Stark shift of cyclobutanol at 8 kV/cm

Treat cyclobutanol (SMILES OC1CCC1), in one puckered conformation, with the dihedral H–C–O–H near 50°, as a rigid rotor with principal axes a, b and c, ignoring nuclear spin and any torsion or inversion (whose tunnelling can average away a component of a real dipole). Its calculated dipole (B3LYP/def2-SVPD) is 0.42 D along the a axis, 1.04 D along the b axis and 1.05 D along the c axis. With no angular momentum about the field, a state is a function of the field's direction n = (x, y, z) in the frame (a, b, c). In GHz, with its rounded rotational constants, a coupling of 0.5034 per D·kV/cm and L = −i n×∇ on the unit sphere,

H = 10.1 L_x² + 4.33 L_y² + 3.43 L_z² − 1.69x − 4.19y − 4.23z.

Bound its lowest eigenvalue E, and how well 8 kV/cm orients the dipole. All claims are about this model, not about experiment.

Bounds, including derived ones and any figure marked "at least", are rounded outwards (lower ones down, upper ones up), and the field term's minimum is rounded down. Gaps and percentages come from the printed bounds.

The field term alone gives E ≥ −6.18912. To use the kinetic energy, take Barta's bound E ≥ min Hψ/ψ with ψ = exp(k·n). The linear part of this local energy is (7.76k_x − 1.69)x + (13.53k_y − 4.19)y + (14.43k_z − 4.23)z, and the rest is −10.1(n×k)_x² − 4.33(n×k)_y² − 3.43(n×k)_z². Cancelling the linear part, with k ≈ (0.218, 0.31, 0.293), proves E ≥ −2.03. The better choice k = (0.16, 0.252, 0.241) has

Hψ/ψ ≈ −0.4484x − 0.7804y − 0.7524z − 0.4693x² + 0.2766xy + 0.3339xz − 0.6744y² + 1.2268yz − 0.7522z².

Add 1.333(x² + y² + z² − 1), which is zero, and complete the squares:

0.8637(x + 0.1601y + 0.1933z − 0.2596)² + 0.6364(y + 0.9218z − 0.5567)² + 0.007705(z − 0.8089)² − 1.5935.

Done in exact fractions, this gives E ≥ −1.594.

From above, k = (0.2, 0.294, 0.28) has |⟨n⟩| = coth 2|k| − 1/(2|k|) = 0.286433, with |k| = 0.452588, and energy (0.286433/0.452588)(3.88·0.2² + 6.765·0.294² + 7.215·0.28² − 1.69·0.2 − 4.19·0.294 − 4.23·0.28). Hence E ≤ −0.9168.

For a convergent ladder, keep the spherical harmonics up to J, and within the rest replace the field term by its minimum, about −6.18912. That lowers H and leaves only shell J + 1 coupled; higher shells lie above 3.43(J + 2)(J + 3) − 6.18912. At J = 0 the coupled levels solve E = −1.69²/[3(1.571 − E)] − 4.19²/[3(7.341 − E)] − 4.23²/[3(8.241 − E)], and the bound is the least of all these.

J | lower | Ritz (upper) | gap/|E| | time
0 | −1.6 | 0 | 174% | 9 ms
1 | −0.926 | −0.904 | 2.4% | 5 ms
2 | −0.921435 | −0.921352 | 0.0090% | 5 ms
3 | −0.92142615 | −0.92142601 | 1.5×10⁻⁵% | 7 ms
4 | −0.92142614 | −0.92142613 | 1.1×10⁻⁶% | 9 ms

So the exponentials miss E by 73% from below and 0.50% from above, and the ladder passes them at J = 1 and J = 2. Second-order perturbation theory, −(1.69²/7.76 + 4.19²/13.53 + 4.23²/14.43)/3 = −0.9685, is too low by at least 0.047. Harmonic libration about the field, with quanta 6.932 and 10.92, gives half their sum less 6.18912, or 2.7369, too high by at least 3.6. Taken alone, the dipole along a gives [−0.12130, −0.12129], the dipole along b gives [−0.42328, −0.42327] and the dipole along c gives [−0.40529, −0.40528]; their sum is too low by at least 0.028.

E is concave in the field, and its slope against the relative field is −√(1.69² + 4.19² + 4.23²)⟨cos⟩, for the angle between dipole and field. At 7.92 and 8.08 kV/cm it is at least −0.90392 and −0.93909, against at most −0.92142 midway. So (−0.90392 + 0.92142)/0.01 ≤ √(1.69² + 4.19² + 4.23²)⟨cos⟩ ≤ (−0.92142 + 0.93909)/0.01, and for cyclobutanol ⟨cos⟩ lies in [0.2827, 0.2856]. The last Ritz state has ⟨n⟩ = (0.127, 0.188, 0.178), uncertified, for a dipole along (0.273, 0.677, 0.683). The next eigenvalue of this H, 7.76 above E without a field, lies in [7.487136, 7.487137] by the last row's matrices, which is 8.40856 to 8.40857 above it.

Gaps and ratios use the printed bounds unless stated. Intermediate decimals and uncertified values are each rounded from full precision, but the libration estimate uses the printed ones. The comparisons with E use the table's best bounds, which are tighter than the worked exponentials'.